A correlation in the three-level solid-on-solid model on the ruby lattice

The infinite ruby lattice has sites A to F in each cell (x,y). The bonds are A–B, A–C, A–D(−1,0), A–E(0,−1), B–C, B–D, B–F(0,−1), C–E, C–F(−1,0), D–E, D–F, E–F and their translates, where a bare letter means cell 0. Each site has a height h = 0 to 2, with steps gᵢⱼ = |hᵢ − hⱼ|, and eᵢ is 1 at either wall (h = 0 or 2) and 0 between them. The Boltzmann weight has a factor (3/5)^gᵢⱼ for each bond and (4/3)^eᵢ for each site. Bound ⟨gᵢⱼ⟩ on sites A and B, averaged over the lattice's symmetries, in any periodic Gibbs state.

Bounds are rounded outwards (lower ones down, upper ones up), and the gaps between them come from the printed numbers.

Averaging over lattice symmetries and reflecting the heights keeps a state Gibbs. In a Gibbs state any finite set of free sites has Boltzmann probabilities given its boundary (the Dobrushin–Lanford–Ruelle equations), but the boundary's distribution is unknown. So any quantity's average lies between its least and greatest conditional mean, and terms that average to zero by symmetry may be added to it first. The tables give these conditional means, with one boundary state for each distinct row of means, and in each ⟨X⟩ is the wanted average.

Let site 0 = A be free, with the boundary 1 = B, 2 = C, 3 = D(−1,0), 4 = E(0,−1). Take X = (g₀₁ + g₀₂)/2, Y = g₁₂, V = e₀ and W = (e₁ + e₂ + e₃ + e₄)/4. By symmetry ⟨X⟩ = ⟨Y⟩ and ⟨V⟩ = ⟨W⟩.
boundary | odds 0:1:2 | X | Y | V | W | X + (4/7)(X − Y) − (5/8)(V − W) | X + (2/13)(X − Y) + (4/3)(V − W)
0000 | 1562500:151875:26244 | 0.1174 | 0 | 0.9127 | 1 | 0.2390 | 0.019
0001 | 62500:16875:2916 | 0.276 | 0 | 0.795 | 3/4 | 0.406 | 0.378
0002 | 2500:675:324 | 0.378 | 0 | 0.807 | 1 | 0.715 | 0.179
0011 | 2500:1875:324 | 0.537 | 0 | 0.601 | 1/2 | 0.781 | 0.754
0012 | 100:75:36 | 147/211 | 0 | 136/211 | 3/4 | 1.161 | 0.663
0022 | 4:3:4 | 1 | 0 | 8/11 | 1 | 1.742 | 0.790
0100 | 62500:16875:2916 | 0.5354 | 1 | 0.7949 | 3/4 | 0.242 | 0.524
0101 | 2500:1875:324 | 0.569 | 1 | 0.601 | 1/2 | 0.260 | 0.637
0102 | 100:75:36 | 283/422 | 1 | 136/211 | 3/4 | 0.548 | 0.479
0111 | 300:625:108 | 0.6045 | 1 | 0.3950 | 1/4 | 0.288 | 0.737
0112 | 12:25:12 | 73/98 | 1 | 24/49 | 1/2 | 0.606 | 0.692
0122 | 36:75:100 | 411/422 | 1 | 136/211 | 3/4 | 1.025 | 0.829
0200 | 2500:675:324 | 1 | 2 | 0.807 | 1 | 0.549 | 0.589
0201 | 100:75:36 | 1 | 2 | 136/211 | 3/4 | 0.494 | 0.706
0202 | 4:3:4 | 1 | 2 | 8/11 | 1 | 0.599 | 0.483
0211 | 12:25:12 | 1 | 2 | 24/49 | 1/2 | 0.435 | 1591/1911
1100 | 2500:1875:324 | 0.601 | 0 | 0.601 | 1/2 | 0.881 | 0.828
1101 | 300:625:108 | 0.395 | 0 | 0.395 | 1/4 | 0.530 | 0.649
1102 | 12:25:12 | 24/49 | 0 | 24/49 | 1/2 | 0.776 | 0.552
1111 | 108:625:108 | 216/841 | 0 | 216/841 | 0 | 0.243 | 0.639
X + (4/7)(X − Y) − (5/8)(V − W) is least at 0000, so ⟨X⟩ ≥ 0.2390. X + (2/13)(X − Y) + (4/3)(V − W) is greatest at 0211, so ⟨X⟩ ≤ 1591/1911.

Let sites 0 = A and 1 = B be free, with the boundary 2 = C, 3 = D(−1,0), 4 = E(0,−1), 5 = D, 6 = F(0,−1). Take X = g₀₁, Y = (e₀ + e₁)/2 and V = (e₂ + e₃ + e₄ + e₅ + e₆)/5. By symmetry ⟨Y⟩ = ⟨V⟩.
boundary | X | Y | V | X − (1/2)(Y − V) | X + (18/19)(Y − V)
00000 | 0.21387 | 0.89887 | 1 | 0.2644 | 0.118
00001 | 0.338 | 0.825 | 4/5 | 0.326 | 0.362
00002 | 0.429 | 0.830 | 1 | 0.514 | 0.268
00011 | 0.5300 | 0.7104 | 3/5 | 0.475 | 0.635
00012 | 0.6652 | 0.7343 | 4/5 | 0.698 | 0.603
00022 | 0.9099 | 0.7776 | 1 | 1.021 | 0.699
00101 | 0.414 | 0.736 | 3/5 | 0.346 | 0.543
00102 | 0.4885 | 0.7432 | 4/5 | 0.517 | 0.435
00111 | 0.522 | 0.610 | 2/5 | 0.417 | 0.721
00112 | 0.631 | 0.640 | 3/5 | 0.611 | 0.669
00122 | 0.8189 | 0.6907 | 4/5 | 0.874 | 0.715
00202 | 0.5387 | 0.7550 | 1 | 0.661 | 0.307
00211 | 0.5708 | 0.6238 | 3/5 | 0.559 | 0.593
00212 | 0.6393 | 0.6620 | 4/5 | 0.708 | 0.509
00222 | 0.7500 | 0.7239 | 1 | 0.888 | 0.488
01111 | 0.5126 | 0.4826 | 1/5 | 0.371 | 0.780
01112 | 0.5899 | 0.5242 | 2/5 | 0.528 | 0.708
01122 | 0.715 | 0.592 | 3/5 | 0.719 | 0.707
01212 | 592/971 | 0.579 | 3/5 | 0.620 | 0.590
10000 | 0.4143 | 0.7360 | 4/5 | 0.446 | 0.354
10001 | 0.5223 | 0.6101 | 3/5 | 0.517 | 0.532
10002 | 0.631 | 0.640 | 4/5 | 0.711 | 0.479
10011 | 0.6186 | 0.4978 | 2/5 | 0.570 | 0.711
10012 | 0.7445 | 0.5575 | 3/5 | 0.766 | 0.704
10022 | 0.93347 | 0.64702 | 4/5 | 1.010 | 0.78854
10101 | 0.5126 | 0.4826 | 2/5 | 0.471 | 0.591
10102 | 0.590 | 0.524 | 3/5 | 0.628 | 0.518
10111 | 0.505 | 0.382 | 1/5 | 0.414 | 0.677
10112 | 0.603 | 0.454 | 2/5 | 0.576 | 0.654
10202 | 592/971 | 0.5795 | 4/5 | 0.720 | 0.401
10211 | 0.5584 | 0.4363 | 2/5 | 0.540 | 0.593
11111 | 0.423 | 0.298 | 0 | 0.274 | 0.705
X − (1/2)(Y − V) is least at 00000, so ⟨X⟩ ≥ 0.2644. X + (18/19)(Y − V) is greatest at 10022, so ⟨X⟩ ≤ 0.7886.

Using every such identity gives a linear program for the boundary states' probabilities. Each row below adds one set of free sites, which replaces any that it contains. Gaps are relative to |⟨gᵢⱼ⟩ − 8/9|, the distance from random states, which is 0.371 at the Monte Carlo estimate ⟨gᵢⱼ⟩ ≈ 0.518.
region added | unknowns | ⟨gᵢⱼ⟩ ≥ | ⟨gᵢⱼ⟩ ≤ | gap | time
each single site | 25 | 0.250 | 0.802 | 149% | 0.01 s
A, B | 70 | 0.347 | 0.651 | 82% | 0.02 s
D(−1,0), A | 266 | 0.347 | 0.633 | 77% | 0.1 s
A, B, C | 272 | 0.347 | 0.633 | 77% | 0.1 s
E(0,−1), A, B | 441 | 0.376 | 0.633 | 69% | 0.5 s
E(0,−1), F(0,−1), A, B | 192 | 0.376 | 0.633 | 69% | 0.1 s
D(−1,0), F(−1,0), A, B, C | 574 | 0.424 | 0.584 | 43% | 3 s

In row 5, the range is [0.247, 0.751] from one region and its own symmetries alone, [0.300, 0.717] with identities between single sites and [0.376, 0.633] with those between pairs. With the weight (3/5)^(gᵢⱼ) changed to w^(gᵢⱼ), row 5 gives [0.006, 0.242] at w = 1/4, [0.061, 0.390] at w = 2/5, [0.661, 0.752] at w = 3/4 and [0.775, 0.810] at w = 5/6.